The order of the low levels of BH₂⁵⁺ (line with spacings R and 2R, R = 1 bohr)

Two electrons move in the continuum around fixed nuclei: H(1), B and H(2) lie on a line in that order, with spacings R and 2R, where R = 1. In atomic units Ĥ = h₁ + h₂ + 1/r₁₂, with h = −∇²/2 − 1/r_H(1) − 5/r_B − 1/r_H(2). Energies omit the nuclear repulsion, 5/1 + 5/2 + 1/3 ≈ 7.833. The point group is C∞v, of whose rotations about the z axis only multiples of 45° are used to sort the states. Levels are numbered 1¹Σ⁺, 2¹Σ⁺, … in each sector. How much of their order can be proved?

Bounds are rounded outwards (lower ones down, upper ones up). Gaps come from the printed numbers.

The states of h below −1.23 are counted by the eigenvalues above 1 of its Birman–Schwinger kernel. Expanding that in 1950 Sturmians, with a bound on the rest, shows that eigenvalue number 31 is at most 0.933, so there are only 30: 10×σ + 6×π + 3×δ + φ. Gaussian orbitals |i⟩ approximate those, and 5×σ + 3×π + δ more allow for correlation. Bounds on their residuals prove h ≥ Σ eᵢ|i⟩⟨i| − 1.23(1 − P), where P projects on all 43. These are the main ones used below, with their radius about the centre of charge, their mean inverse distance from each kind of centre (which shows where they sit) and their e:

orbital | √⟨r²⟩ | ⟨1/r_H(1)⟩ | ⟨1/r_B⟩ | ⟨1/r_H(2)⟩ | e
1σ | 0.377 | 1.01 | 5.00 | 0.50 | −14.006
2σ | 1.14 | 1.70 | 1.32 | 0.40 | −5.028
1π | 1.04 | 0.84 | 1.31 | 0.47 | −4.409
3σ | 1.18 | 0.60 | 1.26 | 0.70 | −4.389
4σ | 1.9 | 0.56 | 0.68 | 1.14 | −2.893
5σ | 2.0 | 0.81 | 0.76 | 0.47 | −2.474
2π | 1.8 | 0.64 | 0.66 | 0.52 | −2.473
6σ | 2.5 | 0.61 | 0.65 | 0.37 | −2.264

Without repulsion a configuration has its bare energy, the sum of its e. A state with an electron outside P is only known to lie above −14.006 − 1.23 = −15.236, a ceiling on every bound from these orbitals. Bazley's projection restores part of the repulsion: by Cauchy–Schwarz, 1/r₁₂ is at least the operator that is (Q r₁₂ Q)⁻¹ on a set Q of configurations and 0 elsewhere, so that replacement lowers every level. Here Q holds all 1849 products, and the true Ĥ in the same space gives upper bounds (46 s). Each gap is relative to the level's distance below the one-electron ion at −14.002.

level | leading configuration (uncertified) | its bare energy | lower | upper | gap
1¹Σ⁺ | (1σ)² 98% | −14.006 − 14.006 = −28.012 | −25.257 | −25.027 | 2.1%
1³Σ⁺ | 1σ 2σ 97% | −14.006 − 5.028 = −19.034 | −17.966 | −17.946 | 0.51%
2¹Σ⁺ | 1σ 2σ 96% | −14.006 − 5.028 = −19.034 | −17.839 | −17.787 | 1.4%
2³Σ⁺ | 1σ 3σ 96% | −14.006 − 4.389 = −18.395 | −17.463 | −17.451 | 0.35%
3¹Σ⁺ | 1σ 3σ 93% | −14.006 − 4.389 = −18.395 | −17.350 | −17.313 | 1.1%
1³Π | 1σ 1π 97% | −14.006 − 4.409 = −18.415 | −17.312 | −17.296 | 0.49%
1¹Π | 1σ 1π 95% | −14.006 − 4.409 = −18.415 | −17.210 | −17.176 | 1.1%
3³Σ⁺ | 1σ 4σ 96% | −14.006 − 2.893 = −16.899 | −16.287 | −16.268 | 0.84%
4¹Σ⁺ | 1σ 4σ 94% | −14.006 − 2.893 = −16.899 | −16.261 | −16.235 | 1.2%
2³Π | 1σ 2π 95% | −14.006 − 2.473 = −16.479 | −15.874 | −15.856 | 0.97%
2¹Π | 1σ 2π 95% | −14.006 − 2.473 = −16.479 | −15.872 | −15.853 | 1.0%
4³Σ⁺ | 1σ 5σ 91% | −14.006 − 2.474 = −16.480 | −15.831 | −15.808 | 1.3%
5¹Σ⁺ | 1σ 5σ 87% | −14.006 − 2.474 = −16.480 | −15.799 | −15.765 | 1.9%
5³Σ⁺ | 1σ 6σ 95% | −14.006 − 2.264 = −16.270 | −15.753 | −15.737 | 0.92%

The same calculation puts every other level at −15.714 or above, so exactly 5·1 + 2·2 + 5·3 + 2·6 = 36 states lie lower, counting each level's spin and spatial degeneracy. The proved order is 1¹Σ⁺ < 1³Σ⁺ < 2¹Σ⁺ < 2³Σ⁺ < 3¹Σ⁺ < 1³Π < 1¹Π < 3³Σ⁺ < 4¹Σ⁺ < {2³Π, 2¹Π} < 4³Σ⁺ < 5¹Σ⁺ < 5³Σ⁺, with overlapping enclosures in braces.

Separate Temple–Lehmann bounds with correlated Gaussians narrow 1¹Σ⁺ to [−25.0378018, −25.0377866], 1³Σ⁺ to [−17.951400, −17.950651], 2¹Σ⁺ to [−17.79618, −17.79571], 3¹Σ⁺ to [−17.31649, −17.31573] and 1³Π to [−17.29985, −17.29793].

Where one configuration makes up at least half of both a triplet and a singlet of the same symmetry, the best of these enclosures test Hund's rule. The means are those of the pure configuration in each spin:

configuration | levels | ⟨r₁₂⟩ | ⟨1/r₁₂⟩ | singlet − triplet | lower level
1σ 2σ | 1³Σ⁺, 2¹Σ⁺ | 1.04, 0.993 | 1.13, 1.34 | [0.154471, 0.155690] | triplet
1σ 3σ | 2³Σ⁺, 3¹Σ⁺ | 1.20, 1.18 | 0.990, 1.20 | [0.13451, 0.14727] | triplet
1σ 1π | 1³Π, 1¹Π | 1.02, 0.962 | 1.18, 1.37 | [0.08793, 0.12385] | triplet
1σ 4σ | 3³Σ⁺, 4¹Σ⁺ | 1.85, 1.85 | 0.641, 0.672 | [0.007, 0.052] | triplet
1σ 2π | 2³Π, 2¹Π | 1.77, 1.77 | 0.658, 0.663 | [−0.016, 0.021] | undecided
1σ 5σ | 4³Σ⁺, 5¹Σ⁺ | 1.86, 1.85 | 0.707, 0.772 | [0.009, 0.066] | triplet